The saturation field of a Heisenberg magnet on an infinite decorated chain of four sites per cell

Site i has spin sᵢ and spin vector Sᵢ (ħ = 1). H is the sum of h over all shifts of the site numbers by multiples of 4. When −BΣᵢ Sᵢᶻ is added, the fully polarized state is a ground state exactly when B ≥ B*. Enclose B* for
  (a) h = S₁·S₂ + S₂·S₃ + S₂·S₄ + S₂·S₆ + S₃·S₄ + S₃·S₈ + S₄·S₈, with all spins 1/2
  (b) h = S₁·S₂ + S₂·S₃ + S₂·S₄ + S₂·S₆ + S₃·S₄ + S₃·S₈ + S₄·S₈, with spin 1/2 on sites 1, 2 and 3; 1 on site 4
  (c) h = S₁·S₂ + S₂·S₃ + 2S₂·S₄ + S₂·S₆ + S₃·S₄ + 4S₃·S₈ + 4S₄·S₈, with all spins 1/2
  (d) h = 2S₁·S₂ + S₂·S₃ + 2S₂·S₄ + 2S₂·S₆ + S₃·S₄ + 2S₃·S₈ + 2S₄·S₈, with all spins 1/2

Bounds are rounded outwards (lower ones down, upper ones up). Percentages come from the rounded numbers as printed.

(a) Put nᵢ = sᵢ − Sᵢᶻ ≥ 0 and let J be the couplings. Counted from the polarized state, the energy is Σ Jnᵢnⱼ + Σ (B − Σⱼ Jsⱼ)nᵢ plus the transverse exchange. With |A|² = A†A, that exchange is the cross part of W/2, where
  W = (1/4)|4S₁⁺ + S₂⁺|² + |S₂⁺ + S₆⁺|² + (1/4)|4S₃⁺ + S₈⁺|² + |S₄⁺ + S₈⁺|² + |S₂⁺ + S₃⁺ + S₄⁺|² + translates.
The rest of W is Σ κᵢSᵢ⁻Sᵢ⁺, and Sᵢ⁻Sᵢ⁺ = nᵢ(2sᵢ + 1 − nᵢ) ≤ 2sᵢnᵢ. Both W and Σ Jnᵢnⱼ are nonnegative and can be dropped. So no number of flips lowers the energy once B ≥ Σⱼ Jsⱼ + κᵢsᵢ at every site:
site | Σⱼ Jsⱼ | κᵢ | field
1 | 1/2 | 4 | 5/2
2 | 5/2 | 1/4 + 1 + 1 + 1 = 13/4 | 33/8
3 | 3/2 | 4 + 1 = 5 | 4
4 | 5/2 | 1/4 + 1 + 1 + 1 = 13/4 | 33/8
So B* ≤ 33/8.

One magnon, made by Σ uᵢSᵢ⁻, lowers the energy if B < Σ Jsᵢsⱼ(uᵢ − uⱼ)²/Σ sᵢuᵢ². With u = (−1, 5, −1, −4), changing sign from cell to cell,
  B* ≥ [(1/2)·6² + (1/4)·9² + (1/4)·10² + (1/4)·3² + (1/4)·5² + (1/4)·8²]/[1² + (1/2)·5² + (1/2)·4²] = 351/86 ≥ 4.0813.

Hence 4.0813 ≤ B* ≤ 4.125, a gap of 1.1% of the lower bound.

(b) Now
  W = (1/4)|4S₁⁺ + S₂⁺|² + (1/4)|S₂⁺ + 4S₃⁺|² + (2/7)|3S₂⁺ + S₄⁺|² + (1/28)|4S₂⁺ + S₄⁺|² + |S₂⁺ + S₆⁺|² + |S₃⁺ + S₄⁺ + S₈⁺|² + translates.
It is enough that B reach these fields:
site | Σⱼ Jsⱼ | κᵢ | field
1 | 1/2 | 4 | 5/2
2 | 3 | 1/4 + 1/4 + 18/7 + 4/7 + 1 + 1 = 79/14 | 163/28
3 | 5/2 | 4 + 1 = 5 | 5
4 | 7/2 | 2/7 + 1/28 + 1 + 1 = 65/28 | 163/28
So B* ≤ 163/28.

With u = (0, −3, 0, 5), changing sign from cell to cell,
  B* ≥ [(1/2)·3² + (1/2)·8² + (1/4)·6² + 5² + 10²]/[(1/2)·3² + 5²] = 341/59 ≥ 5.7796.

Hence 5.7796 ≤ B* ≤ 5.8215, a gap of 0.72% of the lower bound.

(c) Now
  W = |S₁⁺ + S₂⁺|² + |S₂⁺ + S₃⁺|² + (1/2)|4S₂⁺ + S₄⁺|² + |S₂⁺ + S₆⁺|² + (3/4)|4S₃⁺ + S₈⁺|² + 3|S₄⁺ + S₈⁺|² + |S₃⁺ + S₄⁺ + S₈⁺|² + translates.
It is enough that B reach these fields:
site | Σⱼ Jsⱼ | κᵢ | field
1 | 1/2 | 1 | 1
2 | 3 | 1 + 1 + 8 + 1 + 1 = 12 | 9
3 | 3 | 1 + 12 + 1 = 14 | 10
4 | 15/2 | 1/2 + 3/4 + 3 + 3 + 1 + 1 = 37/4 | 97/8
So B* ≤ 97/8.

With u = (0, −1, 1, 6), changing sign from cell to cell,
  B* ≥ [(1/4)·1² + (1/2)·2² + (3/2)·7² + (1/4)·5² + 12²]/[1² + (1/2)·6²] = 226/19 ≥ 11.8947.

Hence 11.8947 ≤ B* ≤ 12.125, a gap of 1.9% of the lower bound.

(d) Now
  W = (1/2)|4S₁⁺ + S₂⁺|² + |S₂⁺ + S₄⁺|² + 2|S₂⁺ + S₆⁺|² + (1/2)|4S₃⁺ + S₈⁺|² + 2|S₄⁺ + S₈⁺|² + |S₂⁺ + S₃⁺ + S₄⁺|² + translates.
It is enough that B reach these fields:
site | Σⱼ Jsⱼ | κᵢ | field
1 | 1 | 8 | 5
2 | 9/2 | 1/2 + 1 + 2 + 2 + 1 = 13/2 | 31/4
3 | 2 | 8 + 1 = 9 | 13/2
4 | 9/2 | 1 + 1/2 + 2 + 2 + 1 = 13/2 | 31/4
So B* ≤ 31/4.

With u = (−1, 5, −1, −5), changing sign from cell to cell,
  B* ≥ [(5/4)·6² + (3/2)·10² + (1/4)·4²]/[1² + 5²] = 199/26 ≥ 7.6538.

Hence 7.6538 ≤ B* ≤ 7.75, a gap of 1.3% of the lower bound.